Blume–Capel model on the hcp lattice, with J₁, J₁′, h and D

The infinite hcp lattice consists of the integer points (x, y, z) with x − y ≡ 0 mod 3 for even z and x − y ≡ 1 mod 3 for odd z, with metric R² = x² + xy + y² + 2z². Each site has a spin S = 0 or ±1, and H = Σ J SᵢSⱼ + Σ D Sᵢ² − Σ h Sᵢ, counting each pair once, with couplings labelled by symmetry class.

class | R² | example | pairs per site
1 | 3 | (0,0,0) to (1,1,0), Δz = 0 | 3
1′ | 3 | (0,0,0) to (1,0,1), Δz = ±1 | 3

Bound the ground-state energy per site, E₀, for (J₁, J₁′, h, D) = (2, 2, 22, 1), (5, 5, 59, 13), (8, 7, 23, 17), (3, 2, 16, 7), (20, 2, 7, 27), (12, −9, 35, 14) and (3, −2, 9, 2).

With spatial averages M = ⟨S⟩, Q = ⟨S²⟩ and C = ⟨SᵢSⱼ⟩, the energy per site is E = 3J₁C₁ + 3J₁′C₁′ − hM + DQ. An inequality that holds in every state of a small cluster can be averaged over all the cluster's symmetry images. That makes it a linear constraint on these moments in any configuration, periodic or not. Below, a, b, c, … are the values on a cluster's sites, in order, and brackets give the classes of their pairs. Each step adds a constraint that the last optimum violates, and minimizes E again. The steps were picked from a wider search, with the final certificate known.

For (2, 2, 22, 1), E = −22M + Q + 6C₁ + 6C₁′. Term by term, E ≥ −34 at the moments (M, Q, C₁, C₁′) = (1, 0, −1, −1).
On the site a (0,0,0), the integer N = a has ⟨N⟩ = M and ⟨N²⟩ = Q, so N(N−1) ≥ 0 gives L₁ = −M + Q ≥ 0. It was −1 at the last optimum; now linear programming gives E ≥ −33 at (1, 1, −1, −1).
On (0,0,0), (1,0,1) [in class 1′], (a+b−1)(a+b−2) ≥ 0 gives L₂ = 1 − 3M + Q + C₁′ ≥ 0. It was −2; now E ≥ −21 at (1, 1, −1, 1).
On (0,0,0), (1,1,0) [in class 1], (a+b)(a+b−1) ≥ 0 gives L₃ = −M + Q + C₁ ≥ 0. It was −1; now E ≥ −49/3 at (1/3, 1, −2/3, −1).
On the sites of L₂, (a+b)(a+b−1) ≥ 0 gives L₄ = −M + Q + C₁′ ≥ 0. It was −1/3; now E ≥ −16 at (1/2, 1, −1/2, −1/2).
On the sites of L₃, −a − b + ab ≥ −1 in all 3² states, so L₅ = 1 − 2M + C₁ ≥ 0. It was −1/2; now E ≥ −13 at (1/2, 1, 0, −1/2).
On the sites of L₂, −a − b + ab ≥ −1 in all 3² states, so L₆ = 1 − 2M + C₁′ ≥ 0. It was −1/2; now E ≥ −11 at (0, 1, −1, −1).
On the regular tetrahedron a (2,−1,0), b (0,0,0), c (1,1,0), d (1,0,1) [ab, ac, bc in class 1; ad, bd, cd in 1′], N = a+b+c+d has ⟨N⟩ = 4M and ⟨N²⟩ = 4Q + 6C₁ + 6C₁′, so (N−2)(N−3) ≥ 0 gives L₇ = 3 − 10M + 2Q + 3C₁ + 3C₁′ ≥ 0. It was −1; now E ≥ −10 at (1/2, 1, 0, 0).
The certificate is E + 10 = 3L₅ + 3L₆ + L₇ + (1 − Q), in which no term is negative. From above, a search of periodic cells suggests S = −1 at (0,0,0), (0,2,1); otherwise S = +1, with periods (0,0,2), (2,2,0), (−2,4,0) (8-site cell). Per cell SᵢSⱼ sums to 0 over 24 and 0 over 24 pairs, which matches the optimum, so E₀ = −10.
Relative to the ordering energy (a uniformly random configuration’s energy minus this one’s), 2/3 + 10 = 32/3, the gap went 225%, 216%, 103%, 59%, 56%, 28%, 9.4%, 0, and dropping one constraint reopens it to 9.4% (L₅), 5.6% (L₆) or 9.4% (L₇). For general couplings the multipliers are (3h − 12J₁ − 18J₁′)/2 on L₅, (3h − 18J₁ − 12J₁′)/2 on L₆, (6J₁ + 6J₁′ − h)/2 on L₇ and 6J₁ + 6J₁′ − h − D on (1 − Q). Varying h alone, the proof holds for 20 ≤ h ≤ 23. Above 23 the structure is beaten by S = 0 at (0,0,0), (0,2,1); otherwise S = +1, with periods (0,0,2), (2,2,0), (−2,4,0) (8-site cell), with moments (3/4, 3/4, 1/2, 1/2).

For (5, 5, 59, 13), E = −59M + 13Q + 15C₁ + 15C₁′. With L₁ to L₇, E ≥ −39/2 at (3/4, 3/4, 1/2, 1/2).
The certificate is E + 39/2 = 6L₁ + (9/2)L₅ + (9/2)L₆ + (7/2)L₇. Take S = 0 at (0,0,0), (0,2,1); otherwise S = +1, with periods (0,0,2), (2,2,0), (−2,4,0) (8-site cell). Per cell SᵢSⱼ sums to 12 over 24 and 12 over 24 pairs, which matches the optimum, so E₀ = −39/2.
Relative to the ordering energy, 26/3 + 39/2 = 169/6, dropping one constraint reopens the gap to 1.8% (L₁), 5.3% (L₅) or 12% (L₇). Dropping just L₆ costs nothing. The simpler choice of S = 0 where y ≡ 0 mod 3; otherwise S = +1 (6-site cell) has moments (2/3, 2/3, 1/3, 4/9), so the certificate's nonzero term is L₆ = 1/9, and it lies (9/2)·(1/9) = 1/2 above the lower bound.

For (8, 7, 23, 17), E = −23M + 17Q + 24C₁ + 21C₁′. With L₁ to L₇, E ≥ −109/4 at (−1/8, 7/8, −1, −1).
On (0,0,0), (1,1,0), (1,0,1) [ab in 1; ac, bc in 1′], (a+b+c)(a+b+c−1) ≥ 0 gives L₈ = −3M + 3Q + 2C₁ + 4C₁′ ≥ 0. It was −3; now E ≥ −49/4 at (0, 1, −1, −1/4).
On (0,0,0), (1,1,0), (−1,2,0) [all pairs in class 1], (a+b+c)(a+b+c−1) ≥ 0 gives L₉ = −M + Q + 2C₁ ≥ 0. It was −1; now E ≥ −79/14 at (2/7, 1, −5/14, −5/14).
On the sites of L₇, N = a+b+c+d has ⟨N⟩ = 4M and ⟨N²⟩ = 4Q + 6C₁ + 6C₁′, so N(N−1) ≥ 0 gives L₁₀ = −2M + 2Q + 3C₁ + 3C₁′ ≥ 0. It was −5/7; now E ≥ −9/4 at (3/8, 3/8, 0, 0).
On the sites of L₇, N = a+b+c+d has ⟨N⟩ = 4M and ⟨N²⟩ = 4Q + 6C₁ + 6C₁′, so (N−1)(N−2) ≥ 0 gives L₁₁ = 1 − 6M + 2Q + 3C₁ + 3C₁′ ≥ 0. It was −1/2; now E ≥ −3/2 at (1/4, 1/4, 0, 0).
The certificate is E + 3/2 = (3/2)L₁ + (3/2)L₉ + (11/2)L₁₀ + (3/2)L₁₁. Take S = +1 at (0,0,0), (0,2,1); otherwise S = 0, with periods (0,0,2), (2,2,0), (−2,4,0) (8-site cell). Per cell SᵢSⱼ sums to 0 over 24 and 0 over 24 pairs, which matches the optimum, so E₀ = −3/2.
Relative to the ordering energy, 34/3 + 3/2 = 77/6, the gap went 201%, 84%, 32%, 5.8%, 0, and dropping one constraint reopens it to 31% (L₁₀) or 5.8% (L₁₁). Dropping just L₁ or L₉ costs nothing. As C₁′ = −(1/6)L₁ − (1/2)L₉ + (1/3)L₁₀, any configuration within ε of E₀ has −(1/3)ε ≤ C₁′ ≤ (2/33)ε.

For (3, 2, 16, 7), E = −16M + 7Q + 9C₁ + 6C₁′. With L₁ to L₁₁, E ≥ −5/2 at (1/2, 1/2, 0, 1/3).
On the sites of L₉, (a+b+c−1)(a+b+c−2) ≥ 0 gives L₁₂ = 2 − 9M + 3Q + 6C₁ ≥ 0. It was −1; now E ≥ −7/3 at (1/3, 1/3, 0, 1/9).
The certificate is E + 7/3 = (3/2)L₁ + L₉ + 2L₁₁ + (1/6)L₁₂. Take S = +1 where y ≡ 0 mod 3; otherwise S = 0 (6-site cell). Per cell SᵢSⱼ sums to 0 over 18 and 2 over 18 pairs, which matches the optimum, so E₀ = −7/3.
Relative to the ordering energy, 14/3 + 7/3 = 7, the gap went 2.4%, 0, and dropping one constraint reopens it to 1.2% (L₁), 12% (L₁₁) or 2.4% (L₁₂). Dropping just L₉ costs nothing. For general couplings the multipliers are (2D − 3J₁ − J₁′)/2 on L₁, (3J₁ + J₁′ − h + D)/2 on L₉, J₁′ on L₁₁ and (h − 4J₁′ − D)/6 on L₁₂. Varying h alone, the proof holds for 15 ≤ h ≤ 18. Below 15 the structure is beaten by S = +1 at (0,0,0), (0,2,1); otherwise S = 0, with periods (0,0,2), (2,2,0), (−2,4,0) (8-site cell), with moments (1/4, 1/4, 0, 0). Above 18 it is beaten by S = +1 where x + y ≡ 0 mod 2; otherwise S = 0 (4-site cell), with moments (1/2, 1/2, 1/6, 1/6).

For (20, 2, 7, 27), E = −7M + 27Q + 60C₁ + 6C₁′. With L₁ to L₁₂, E ≥ −28 at (−1, 1, −1, −1/3).
On the sites of L₃, (a+b)(a+b+1) ≥ 0 gives L₁₃ = M + Q + C₁ ≥ 0. It was −1; now E ≥ −12 at (−1/3, 1, −2/3, −2/9).
On the sites of L₉, (a+b+c)(a+b+c+1) ≥ 0 gives L₁₄ = M + Q + 2C₁ ≥ 0. It was −2/3; now E ≥ −4 at (0, 1, −1/2, −1/6).
On the sites of L₉, ab + ac + bc ≥ −1 in all 3³ states, so L₁₅ = 1 + 3C₁ ≥ 0. It was −1/2; now E ≥ −8/3 at (0, 2/3, −1/3, −1/9).
On the sites of L₇, a² + b² + c² + 2ab + 2ac + ad + 2bc + bd + cd ≥ 0 in all 3⁴ states, so L₁₆ = Q + 2C₁ + C₁′ ≥ 0. It was −1/9; now E ≥ −2 at (0, 2/3, −1/3, 0).
The certificate is E + 2 = 14L₉ + 7L₁₄ + 2L₁₅ + 6L₁₆. Take S = −1 where x + y ≡ 0 mod 3; S = +1 for 2; otherwise S = 0 (6-site cell). Per cell SᵢSⱼ sums to −6 over 18 and 0 over 18 pairs, which matches the optimum, so E₀ = −2.
Relative to the ordering energy, 18 + 2 = 20, the gap went 130%, 50%, 10%, 3.3%, 0, and dropping one constraint reopens it to 23% (L₉), 12% (L₁₄), 5.0% (L₁₅) or 3.3% (L₁₆). As M = −(1/2)L₉ + (1/2)L₁₄, any configuration within ε of E₀ has −(1/28)ε ≤ M ≤ (1/14)ε.

For (12, −9, 35, 14), E = −35M + 14Q + 36C₁ − 27C₁′. With L₁ to L₁₆, E ≥ −110/3 at (1/3, 1, −1/3, 1).
On the sites of L₇, N = a+b+c−d has ⟨N⟩ = 2M and ⟨N²⟩ = 4Q + 6C₁ − 6C₁′, so N(N−1) ≥ 0 gives L₁₇ = −M + 2Q + 3C₁ − 3C₁′ ≥ 0. It was −7/3; now E ≥ −97/5 at (4/5, 1, 3/5, 1).
On a (2,−1,0), b (0,0,0), c (−2,1,0), d (1,1,0), e (−1,2,0), f (0,3,0), g (1,0,1), k (−1,1,1), l (0,2,1), add these lines, whose means follow the arrows:
  −(a + c + f) − 2(g + k + l) − 3(b + d + e) → −18M
  b² + d² + e² + g² + k² + l² → 6Q
  2(bd + be + de + gk + gl + kl) + ab + ad + bc + ce + df + ef → 18C₁
  −(ag + ck + fl) − 2(bg + bk + dg + dl + ek + el) → −15C₁′
Over 3⁹ states the least sum is −9, so L₁₈ = 3 − 6M + 2Q + 6C₁ − 5C₁′ ≥ 0. It was −6/5; now E ≥ −500/33 at (1/3, 31/33, −10/33, 7/33).
On the regular tetrahedron a (2,−1,0), b (0,0,0), c (1,1,0), d (1,0,1), add:
  d − 2(a + b + c) → −5M
  a² + b² + c² → 3Q
  2(ab + ac + bc) → 6C₁
  −(ad + bd + cd) → −3C₁′
Over 3⁴ states the least sum is −1, so L₁₉ = 1 − 5M + 3Q + 6C₁ − 3C₁′ ≥ 0. It was −10/33; now E ≥ −15 at (4/7, 4/7, 5/21, 3/7).
On the sites of L₁₈, add:
  −(g + k + l) − 3(a + c + f) − 5(b + d + e) → −27M
  a² + b² + c² + d² + e² + f² + g² + k² + l² → 9Q
  2(ab + ad + bc + bd + be + ce + de + df + ef + gk + gl + kl) → 24C₁
  −2(ag + bg + bk + ck + dg + dl + ek + el + fl) → −18C₁′
Over 3⁹ states the least sum is −12, so L₂₀ = 4 − 9M + 3Q + 8C₁ − 6C₁′ ≥ 0. It was −2/21; now E ≥ −149/10 at (1/2, 7/10, 1/10, 2/5).
The certificate is E + 149/10 = (2/5)L₁₇ + (63/20)L₁₈ + (5/4)L₁₉ + (21/20)L₂₀. Take S = −1 where 2x − 6y + 11z ≡ 0, 19 mod 22; S = 0 for 2, 3, 6, 13, 16, 17; otherwise S = +1 (22-site cell). Per cell SᵢSⱼ sums to 12 over 66 and 30 over 66 pairs, and the moments are (6/11, 8/11, 2/11, 5/11), so −149/10 ≤ E₀ ≤ −161/11. The gap, (2/5)·(1/11) + (5/4)·(2/11) = 29/110, comes from L₁₇ = 1/11 and L₁₉ = 2/11. The search did not close it.
Relative to the ordering energy, 28/3 + 161/11 = 791/33, the gap went 92%, 20%, 2.1%, 1.5%, 1.1%, and dropping one constraint widens it to 1.5% (L₁₇), 3.1% (L₁₈), 2.1% (L₁₉) or 1.5% (L₂₀). The simpler choice of S = 0 where y ≡ 0 mod 3; otherwise S = +1 (6-site cell) has moments (2/3, 2/3, 1/3, 4/9), so the certificate's nonzero terms are L₁₇ = 1/3, L₁₈ = 1/9 and L₁₉ = 1/3, and it lies (2/5)·(1/3) + (63/20)·(1/9) + (5/4)·(1/3) = 9/10 above the lower bound.

For (3, −2, 9, 2), E = −9M + 2Q + 9C₁ − 6C₁′. With L₁ to L₂₀, E ≥ −86/17 at (7/17, 1, −3/17, 5/17).
On the sites of L₁₉, add:
  d − (a + b + c) → −2M
  ab + ac + bc → 3C₁
  −(ad + bd + cd) → −3C₁′
Over 3⁴ states the least sum is −2, so L₂₁ = 2 − 2M + 3C₁ − 3C₁′ ≥ 0. It was −4/17; now E ≥ −29/6 at (1/2, 5/6, 0, 1/3).
On a (2,−1,0), b (0,0,0), c (3,0,0), d (1,1,0), e (−1,2,0), f (2,2,0), g (0,3,0), k (1,0,1), l (2,1,1), m (0,2,1), add:
  −2(a + b + c + e + f + g) − 8d → −20M
  2d² → 2Q
  2(ad + bd + cd + de + df + dg) + ab + cf + eg + kl + km + lm → 18C₁
  −(ak + bk + cl + em + fl + gm) − 2(dk + dl + dm) → −12C₁′
Over 3¹⁰ states the least sum is −12, so L₂₂ = 6 − 10M + Q + 9C₁ − 6C₁′ ≥ 0. It was −1/6; now E ≥ −90/19 at (9/19, 15/19, 1/57, 7/19).
The certificate is E + 90/19 = (3/19)L₁₈ + (7/19)L₁₉ + (4/19)L₂₁ + (11/19)L₂₂. Take S = −1 where x ≡ 0 mod 3; otherwise S = +1 (6-site cell). Per cell SᵢSⱼ sums to −6 over 18 and 2 over 18 pairs, and the moments are (1/3, 1, −1/3, 1/9), so −90/19 ≤ E₀ ≤ −14/3. The gap, (3/19)·(4/9) = 4/57, comes from L₁₈ = 4/9. The search did not close it.
Relative to the ordering energy, 4/3 + 14/3 = 6, the gap went 6.5%, 2.8%, 1.2%, and dropping one constraint widens it to 2.2% (L₁₉), 1.4% (L₂₁) or 2.8% (L₂₂). Dropping another loses only 0.065% (L₁₈) of that energy. The simpler choice of S = +1 where x + y + z ≡ 0 mod 2; otherwise S = 0 (4-site cell) has moments (1/2, 1/2, 1/6, 1/3), so the certificate's nonzero terms are L₁₈ = 1/3, L₂₁ = 1/2 and L₂₂ = 1, and it lies (3/19)·(1/3) + (4/19)·(1/2) + (11/19)·1 = 14/19 above the lower bound.

The searches whose results were kept took 5 s.